Which solvable potential comes closest to the attractive Hellmann potential?

In the continuum in three dimensions, H = −½∇² + V(r) in atomic units, with V(r) = −(1 + 10e^(−0.2r))/r. With n radial nodes, bound the levels (n = 0, ℓ = 1), (n = 0, ℓ = 2), (n = 1, ℓ = 1) and (n = 2, ℓ = 0) by pointwise comparison with solvable potentials. Errors, in brackets, are relative to the binding energy.

Bounds are rounded outwards (lower ones down, upper ones up). Errors and the gap come from the printed numbers.

Let U be V plus the centrifugal term. If U − W ≥ c everywhere, min–max puts each level above c plus W's level, and U − W ≤ c puts it below. Each c is proved in interval arithmetic, for rounded parameters. Only some of the forms tried are listed. On each side the last is the best, leaving aside any that barely improves on a simpler one. Errors are measured from the middle of the node count's interval.

For n = 0, ℓ = 1, U = −(1 + 10e^(−0.2r))/r + 1/r², and a validated node count gives −13.21285 < E < −13.21284.
- The Kratzer form, W = ½[s(s − 1)/r² − b/r], has the level ½[−b²/(2n + 2s)²]. With s = 1.91 and b = 20: W = 0.86905/r² − 10/r and U − W ≥ 0, tightest at r ≈ 0.27 and ∞. Adding ½[−(20/3.82)²] ≈ −13.706 gives E ≥ −13.71 (3.8%).
- The Eckart form, W = ½[s(s − 1)α²/sinh²(αr) − bα coth(αr)], has the level ½[−b²/(2n + 2s)² − α²(n + s)²] if b > 2α(n + s)². With α = 0.23, s = 2 and b = 22: W = 0.0529/sinh²(0.23r) − 2.53 coth(0.23r) and U − W ≥ 2.01692, tightest at r ≈ 0.24. Adding ½[−(22/4)² − 0.46²] ≈ −15.23080 gives E ≥ −13.2139 (0.0080%).
- The oscillator form, W = ½[s(s − 1)/r² + b²r²], has the level ½[b(4n + 2s + 1)]. With s = 2 and b = 7.67: W = 1/r² + 29.41445r² and U − W ≤ −26.96, tightest at r ≈ 0.57. Adding ½[7.67·5] ≈ 19.18 gives E ≤ −7.7 (42%).
- Coulomb, with s = 2 and b = 21.9: W = 1/r² − 10.95/r and U − W ≤ 1.8034, tightest at r ≈ 0.52. Adding ½[−(21.9/4)²] ≈ −14.9878 gives E ≤ −13.184 (0.22%).
- From above, the search found no gain from moving s away from 2 in the Coulomb and oscillator forms.
The gap is 0.23%. This is how far the two best curves lie from U:
r | 0.14 | 0.25 | 0.43 | 0.66 | 0.97
probability inside r | 2% | 14% | 51% | 85% | 98%
Eckart, below | 0.0001 | 6×10⁻⁶ | 0.0004 | 0.0021 | 0.0060
Coulomb, above | 0.1883 | 0.0526 | 0.0033 | 0.0055 | 0.0370

For n = 0, ℓ = 2, U = −(1 + 10e^(−0.2r))/r + 3/r², and a validated node count gives −4.90124 < E < −4.90123.
- Kratzer, with s = 2.66 and b = 17.1: W = 2.2078/r² − 8.55/r and U − W ≥ −0.021, tightest at r ≈ 0.67 and ∞. Adding ½[−(17.1/5.32)²] ≈ −5.166 gives E ≥ −5.19 (5.9%).
- Eckart, with α = 0.22, s = 3 and b = 22: W = 0.1452/sinh²(0.22r) − 2.42 coth(0.22r) and U − W ≥ 2.03752, tightest at r ≈ 1.0. Adding ½[−(22/6)² − 0.66²] ≈ −6.940022 gives E ≥ −4.9026 (0.028%).
- Coulomb, with s = 3 and b = 21.8: W = 3/r² − 10.9/r and U − W ≤ 1.724, tightest at r ≈ 0.74. Adding ½[−(21.8/6)²] ≈ −6.6006 gives E ≤ −4.876 (0.51%).
- Eckart, with α = 0.17, s = 3 and b = 21.9: W = 0.0867/sinh²(0.17r) − 1.8615 coth(0.17r) and U − W ≤ 1.89881, tightest at r ≈ 0.82. Adding ½[−(21.9/6)² − 0.51²] ≈ −6.79130 gives E ≤ −4.8924 (0.18%).

For n = 1, ℓ = 1, U = −(1 + 10e^(−0.2r))/r + 1/r², and a validated node count gives −4.93234 < E < −4.93233.
- Kratzer, with s = 1.8 and b = 19.1: W = 0.72/r² − 9.55/r and U − W ≥ 0, tightest at r ≈ 0.39 and ∞. Adding ½[−(19.1/5.6)²] ≈ −5.816 gives E ≥ −5.82 (18%).
- Eckart, with α = 0.22, s = 2 and b = 22: W = 0.0484/sinh²(0.22r) − 2.42 coth(0.22r) and U − W ≥ 2.00556, tightest at r ≈ 0.99. Adding ½[−(22/6)² − 0.66²] ≈ −6.94002 gives E ≥ −4.9345 (0.044%).
- Coulomb, with s = 2 and b = 21.8: W = 1/r² − 10.9/r and U − W ≤ 1.724, tightest at r ≈ 0.74. Adding ½[−(21.8/6)²] ≈ −6.6006 gives E ≤ −4.876 (1.1%).
- Eckart, with α = 0.17, s = 2 and b = 21.9: W = 0.0289/sinh²(0.17r) − 1.8615 coth(0.17r) and U − W ≤ 1.8797, tightest at r ≈ 0.82. Adding ½[−(21.9/6)² − 0.51²] ≈ −6.7913 gives E ≤ −4.911 (0.43%).

For n = 2, ℓ = 0, U = −(1 + 10e^(−0.2r))/r, and a validated node count gives −4.94783 < E < −4.94782.
- Coulomb, with s = 1 and b = 22: W = −11/r and U − W ≥ 0, tightest at r = ∞. Adding ½[−(22/6)²] ≈ −6.722 gives E ≥ −6.73 (36%).
- Kratzer, with s = 0.93 and b = 21: W = −0.03255/r² − 10.5/r and U − W ≥ 0, tightest at r ≈ 0.13 and ∞. Adding ½[−(21/5.86)²] ≈ −6.421 gives E ≥ −6.43 (30%).
- Eckart, with α = 0.22, s = 1 and b = 22: W = −2.42 coth(0.22r) and U − W ≥ 1.98958, tightest at r ≈ 0.97. Adding ½[−(22/6)² − 0.66²] ≈ −6.94002 gives E ≥ −4.9505 (0.054%).
- Coulomb, with s = 1 and b = 21.8: W = −10.9/r and U − W ≤ 1.724, tightest at r ≈ 0.74. Adding ½[−(21.8/6)²] ≈ −6.6006 gives E ≤ −4.876 (1.5%).
- Eckart, with α = 0.17, s = 1 and b = 21.9: W = −1.8615 coth(0.17r) and U − W ≤ 1.8701, tightest at r ≈ 0.82. Adding ½[−(21.9/6)² − 0.51²] ≈ −6.7913 gives E ≤ −4.921 (0.54%).

By these comparisons, the step from (n = 0, ℓ = 1) up to (n = 2, ℓ = 0) is between 8.233 and 8.293, which proves their order.